A Delsarte–Yudin test of 8 mutually unbiased bases in dimension 9 as a ground state of exp(−4r²) on ℂP⁸

N = 72 pure states of a system with 9 levels act as classical particles. Unit vectors x and y have the distance r = √(1 − |⟨x,y⟩|²). The energy E sums exp(−4r²) over all 2556 pairs, and E₀ is its minimum. The candidate is 8 of the 10 mutually unbiased bases that are known to exist here.

Bounds are rounded outwards (lower ones down, upper ones up). Unlike other decimals, differences from a bound (also as percentages) use its printed value.

A vector is orthogonal to the 8 others of its basis, and has squared overlap 1/9 with the 63 in other bases.

With t = |⟨x,y⟩|², a pair has f(t) = exp(4t − 4). The zonal polynomials of ℂP⁸ are P₁ = (9t − 1)/8, P₂ = (55t² − 20t + 1)/36, P₃ = (286t³ − 198t² + 33t − 1)/120, … Decimals are calculated from unrounded values, and then rounded.
t | partners n | f | P₁ | P₂ | P₃
0 | 8 | 0.0183156 | −1/8 | 1/36 | −1/120
1/9 | 63 | 0.0285655 | 0 | −11/729 | 56/10935
So E/N = ½ Σ n f = 0.973076. The candidate's structure factors S_k = 1 + Σ n P_k are S₁ = 0, S₂ = 22/81, S₃ = 1526/1215, so it's a 1-design. Any configuration's S_k are sums of squares, and for h = Σ c_k P_k,
2E/N = 72c₀ − h(1) + Σ n (f − h) + Σ_(k≥1) c_k S_k.
A bound needs h ≤ f and c₁, c₂, … ≥ 0.

Interpolating f at its own 0, 1/9, 1/9 gives Newton coefficients 0.0183156, 0.0922488, 0.198119, and h = 0.0305222 + 0.12647 P₁ + 0.129678 P₂. It proves E₀/N ≥ 0.95546, and misses the candidate by (c₂S₂)/2 ≈ 0.0176.

With S₁ = 0 the 71 partners have the mean t = 7/71, so Jensen's inequality suggests a tangent there. At t = 7/71, f = 0.0271702 and f′ = 0.108681, so the tangent is h = 0.0285309 + 0.0966052 P₁. The slack f − h = (t − 7/71)² f⁽²⁾(ξ)/2 is nonnegative, like every derivative of f. Hence E₀/N ≥ (72c₀ − h(1))/2 ≈ (72 × 0.0285309 − 0.125136)/2, and
0.96454 ≤ E₀/N ≤ 0.97308.

These bounds differ by 0.00854, which is 5.9% of the 0.144 saved over random positions. Of the slack, 87.2% comes from t = 0 and 12.8% from t = 1/9. The candidate is not a ground state: numerical descent reaches a verified E/N ≤ 0.96931, which is below the candidate's E/N by 0.00377, or 44% of the gap. So 0.96454 ≤ E₀/N ≤ 0.96931.